TM gap above band 3 of a centred rectangular photonic crystal of round rods, with plane group cm

Light in the plane of an infinite crystal obeys −∇²E = (2πν)² εE, for the field perpendicular to the plane, where ν is 1 over the vacuum wavelength. The cell is spanned by perpendicular vectors of lengths 1 and 1.5, with the extra translation (1/2, 1/2). With centres in fractional coordinates, ε = 12 in discs of radius 0.08 centred at (0.2, 0.7) and (0.3, 0.2); ε = 12 in a disc of radius 0.05 centred at (0, 0); and ε = 1 elsewhere. Bound max ν₃(k) and min ν₄(k) over the Brillouin zone.

Bounds, including that on |k|, are rounded outwards (lower ones down, upper ones up). So are the percentages that bound gap/midgap, which come from the printed bounds on ν.

Wave vectors are listed in the reciprocal basis, so exp(2πi G·r) is periodic for integers G = (h, j) with h + j even, and |G|² = h² + (4/9)j². The discs fill f = 4×π×0.08²/1.5 ≈ 0.05362 and 2×π×0.05²/1.5 ≈ 0.01047 of the cell. So ε has mean 1.705 and Fourier coefficients 11 × Σ f F S, where F = 2J₁(x)/x at x = 2π|G| × radius, and S is the mean of exp(−2πi G·r) over the centres. These are the first few, with each entry calculated from unrounded values:

G | G² | x | F | S | coefficient
(1, 1) | 13/9 | 0.60, 0.38 | 0.955, 0.982 | −0.095 + 0.294i, 1 | 0.059 + 0.166i
(0, 2) | 16/9 | 0.67, 0.42 | 0.945, 0.978 | −0.809 − 0.588i, 1 | −0.338 − 0.328i
(2, 0) | 4 | 1.01, 0.63 | 0.879, 0.951 | −0.809, 1 | −0.310
(1, 3) | 5 | 1.12, 0.70 | 0.850, 0.940 | 0.25 − 0.182i, 1 | 0.234 − 0.091i
(2, 2) | 52/9 | 1.21, 0.76 | 0.828, 0.930 | 0.655 + 0.476i, 1 | 0.427 + 0.232i
(0, 4) | 64/9 | 1.34, 0.84 | 0.792, 0.915 | 0.309 + 0.951i, 1 | 0.250 + 0.444i
(3, 1) | 85/9 | 1.54, 0.97 | 0.730, 0.888 | 0.25 − 0.769i, 1 | 0.210 − 0.331i

Write [g] for a function's matrix in the kept plane waves. Ritz's method, with [ε], gives upper bounds. By Cauchy–Schwarz, multiplication by a positive g is at least the operator that is [1/g]⁻¹ on those waves and 0 on the rest. Apply that to g = c − ε, with a constant c > 12. The omitted waves then decouple and see ε = c. So replacing [ε] by c − [1/g]⁻¹ gives lower bounds, so long as each omitted wave has |k + G|² ≥ cν².

Symmetry and time reversal leave 1/4 of the zone, a quadrilateral with corners Γ = (0, 0), (0, 1), (13/18, 0) and (5/18, 1). There |k| ≤ 0.723, so c = (least omitted |G| − 0.723)²/1.06², rounded down, serves up to ν = 1.06. Where a coarse search puts the edges:

waves | next G² | c | ν₃ at about (0.181, 0) | ν₄ at (0, 1) | time
17 | 64/9 | 3.36 | ≤ 0.798, no lower bound | ≤ 0.873, no lower bound | 4 ms
43 | 20 | 12.5 | [0.569, 0.755] | [0.707, 0.857] | 13 ms
133 | 541/9 | 43.9 | [0.726, 0.740] | [0.8388, 0.8467] | 84 ms
347 | 149 | 117 | [0.7352, 0.7379] | [0.8437, 0.8452] | 0.96 s

With 347 waves, the symmetry points and corners have:

k | vacuum ν² | ν₃ | ν₄
Γ | 0, 13/9 (×4) | [0.734, 0.738] | [0.988, 0.990]
(1/2, 1/2) | 13/36 (×2), 5/4 (×2) | [0.713, 0.717] | [0.866, 0.868]
(0, 1) | 4/9 (×2), 1 (×2) | [0.584, 0.587] | [0.843, 0.846]
(13/18, 0) | 0.52 (×3), 1.63 | [0.620, 0.622] | [0.852, 0.854]

The quadratic form is convex in k. So on a triangle, the top Ritz value in the centre's three lowest states is greatest at a corner, and bounds ν₃ from above. Five triangles give ν₃ ≤ 0.8107, as the worst cell keeps the better bound that the same test gave on a larger cell, from which it was cut:

corners | its ν there | bound kept from a larger cell
Γ, (0, 1), (5/36, 1/2) | 0.8100, 0.6293, 0.6898 | –
Γ, (1/2, 1/2), (5/36, 1/2) | 0.7810, 0.7437, 0.7011 | –
Γ, (13/18, 0), (1/2, 1/2) | 0.8433, 0.6929, 0.7372 | 0.8107 on Γ, (13/18, 0), (5/18, 1)
(5/36, 1/2), (0, 1), (5/18, 1) | 0.7161, 0.6077, 0.6285 | –
(5/36, 1/2), (1/2, 1/2), (5/18, 1) | 0.6960, 0.7556, 0.6458 | –

For ν₄, take the lower-bound form, replace it by its tangent in k at the centre, and add a large penalty, of rank three, on its own three lowest states there. The least eigenvalue is then at most ν₄², and concave in k, so it's least at a corner. Five triangles give ν₄ ≥ 0.7856:

corners | its ν there
Γ, (0, 1), (5/18, 1) | 0.9041, 0.8015, 0.7856
Γ, (13/36, 0), (1/2, 1/2) | 0.9433, 0.8715, 0.7926
Γ, (1/2, 1/2), (5/36, 1/2) | 0.9483, 0.7890, 0.8875
(5/36, 1/2), (1/2, 1/2), (5/18, 1) | 0.8688, 0.8249, 0.8185
(13/36, 0), (13/18, 0), (1/2, 1/2) | 0.8550, 0.8166, 0.8289

Now bisect the worst cell repeatedly, each half keeping its parent's bound if that is better.

triangles | max ν₃ ≤ | min ν₄ ≥ | gap/midgap ≥ | time
2 + 2 | 0.8579 | 0.6574 | not proved | 0.6 s
5 + 5 | 0.8107 | 0.7856 | not proved | 1.9 s
20 + 20 | 0.7437 | 0.8350 | 11.5% | 7.9 s
80 + 80 | 0.7381 | 0.8437 | 13.3% | 27 s

So 0.7381 < ν < 0.8437 has no TM mode. Conversely ν₃ ≥ 0.7352 at about (0.181, 0) and ν₄ ≤ 0.8452 at (0, 1), which encloses both edges and limits the ratio to 14.0%. Before rounding, the cutoff's uncertainty in those two levels makes up 97% of the enclosures' combined width. The Ritz states of ν₃ at (1/6, 1/32) and ν₄ at (0, 1) hold 75% and 27% of their electric energy where ε = 12.

TE modes fill this gap: band 3 runs from below 0.7 at (13/18, 0) to above 1.059 at Γ.

With 149 waves and other sizes:

radius | max ν₃ | min ν₄
0.065, 0.035 | [0.817, 0.848] | [0.888, 0.905]
0.075, 0.045 | [0.750, 0.774] | [0.852, 0.865]
0.085, 0.055 | [0.690, 0.709] | [0.818, 0.829]
0.095, 0.065 | [0.638, 0.654] | [0.786, 0.796]

Raising ε anywhere lowers every frequency, so 0.774 < ν < 0.818 stays free of TM modes even if each radius errs independently by up to 0.005.